The best order of 5 unequal parallel dipoles in a linear harmonic trap

5 classical particles move on the x axis: 2 of kind A (moment q = 2, trap energy x²), 1 of kind B (moment q = 6, trap energy 3x²) and 2 of kind C (moment q = 9, trap energy 4.5x²). A pair at distance r adds qq′/r³. Find the order in the ground state, and enclose its energy E₀.

Bounds, including the cost of other orders, are rounded outwards (lower ones down, upper ones up), and the closest rival's energy down and its slack up. Percentages come from the printed bounds.

Clusters first. Write each trap energy as kx²/2. The k total 28, so Lagrange's identity bounds the trap energy below by Σ_pairs kk′r²/56, and each pair can be minimized alone.
pair | number | energy | best r | minimum
AA | 1 | (1/14)r² + 4/r³ | 2.426 | 0.7005
AB | 2 | (3/14)r² + 12/r³ | 2.426 | 2.1016
AC | 4 | (9/28)r² + 18/r³ | 2.426 | 3.1524
BC | 2 | (27/28)r² + 54/r³ | 2.426 | 9.4573
CC | 1 | (81/56)r² + 81/r³ | 2.426 | 14.1859
So E₀ ≥ 50.61. The sum of a triple's three such pair energies has the minimum (certified as below) ABA 5.758 (×1), ACA 7.905 (×2), ACB 17.173 (×4), ACC 23.991 (×2), BCC 42.692 (×1). Each pair lies in 3 triples, and dividing the total by 3 gives E₀ ≥ 60.31. The 5 clusters of 4, divided by 3, give 69.82.

In a fixed order each pair energy is convex in x′ − x, so it lies above its tangent at trial positions, a constant force 3qq′/r⁴. The particles then decouple. With G the net force on one from the others, minimizing kx²/2 − Gx gives E ≥ E_trial − Σ (kx − G)²/(2k) for that whole order. Take ABCCA at −3.53, −1.99, −0.25, 1.62, 3.33. For each later particle, a row gives the distance, the pair energy and the force on that particle.
A₁ | 1.54, 3.2856, 6.401 | 3.28, 0.5101, 0.467 | 5.15, 0.1318, 0.077 | 6.86, 0.0124, 0.005
B₂ | 1.74, 10.2505, 17.673 | 3.61, 1.1478, 0.954 | 5.32, 0.0797, 0.045
C₃ | 1.87, 12.3868, 19.872 | 3.58, 0.3923, 0.329
C₄ | 1.71, 3.5998, 6.316
particle | G | kx | slack
A₁ | −6.95 | −7.06 | 0.0030
B₂ | −12.271 | −11.94 | 0.0091
C₃ | −2.061 | −2.25 | 0.0020
C₄ | 14.587 | 14.58 | 2.7×10⁻⁶
A₅ | 6.695 | 6.66 | 0.00031
The rows' pair energies sum to 3.9399 + 11.478 + 12.7791 + 3.5998, and the trap adds 47.5212. The minimum for ABCCA is therefore in [79.303, 79.319].

trial for ABCCA | lower | upper | gap/E₀
equal spacing 1.7 from −3.6, matched to the equilibrium | 67 | 81 | 18%
equilibrium rounded to 0.1 | 76.2 | 79.6 | 4.3%
equilibrium rounded to 0.01 | 79.303 | 79.319 | 0.020%
equilibrium rounded to 0.001 | 79.317084 | 79.317143 | 7.4×10⁻⁵%
Measured from the final upper bound, the cluster bounds leave 36%, 24% and 12%.

The closest rival, AACCB, taken at −3.75, −2.57, −1.08, 0.76, 2.59, has the unbalanced forces 0.095, −0.116, −0.354, 0.485, −0.129, so it can't go below its energy less its slack, 81.185 − 0.028 = 81.157. Certifying all 16 orders (up to reflection) at their equilibria, in interval arithmetic, took 0.03 s.
rank | order | spacings | E, at least
1 | ABCCA | 1.53, 1.74, 1.87, 1.71 | 79.317137
2 | AACCB | 1.18, 1.49, 1.85, 1.83 | 81.18
3 | ACBCA | 1.70, 1.69, 1.69, 1.70 | 81.39
4 | AABCC | 1.16, 1.33, 1.69, 1.91 | 84.15
5 | ACCAB | 1.71, 1.86, 1.36, 1.28 | 84.17
6 | AACBC | 1.17, 1.48, 1.67, 1.73 | 84.77
7 | ACACB | 1.69, 1.33, 1.32, 1.81 | 85.53
8 | ABCAC | 1.52, 1.72, 1.33, 1.36 | 86.59
9 | ABACC | 1.51, 1.22, 1.32, 1.89 | 87.06
10 | ACBAC | 1.69, 1.67, 1.19, 1.34 | 89.42
11 | ACABC | 1.68, 1.31, 1.18, 1.70 | 89.87
12 | BACAC | 1.27, 1.34, 1.32, 1.35 | 91.64
13 | BAACC | 1.24, 0.92, 1.29, 1.88 | 93.44
14 | BCAAC | 1.79, 1.27, 0.90, 1.31 | 94.99
15 | CABAC | 1.32, 1.17, 1.17, 1.32 | 97.87
16 | CAABC | 1.30, 0.89, 1.14, 1.68 | 99.76
The first equilibrium's energy is at most 79.317138. So 79.317137 ≤ E₀ ≤ 79.317138, and the ground state is ABCCA. Any inequivalent order costs at least 1.8 more, about 2.3% of E₀.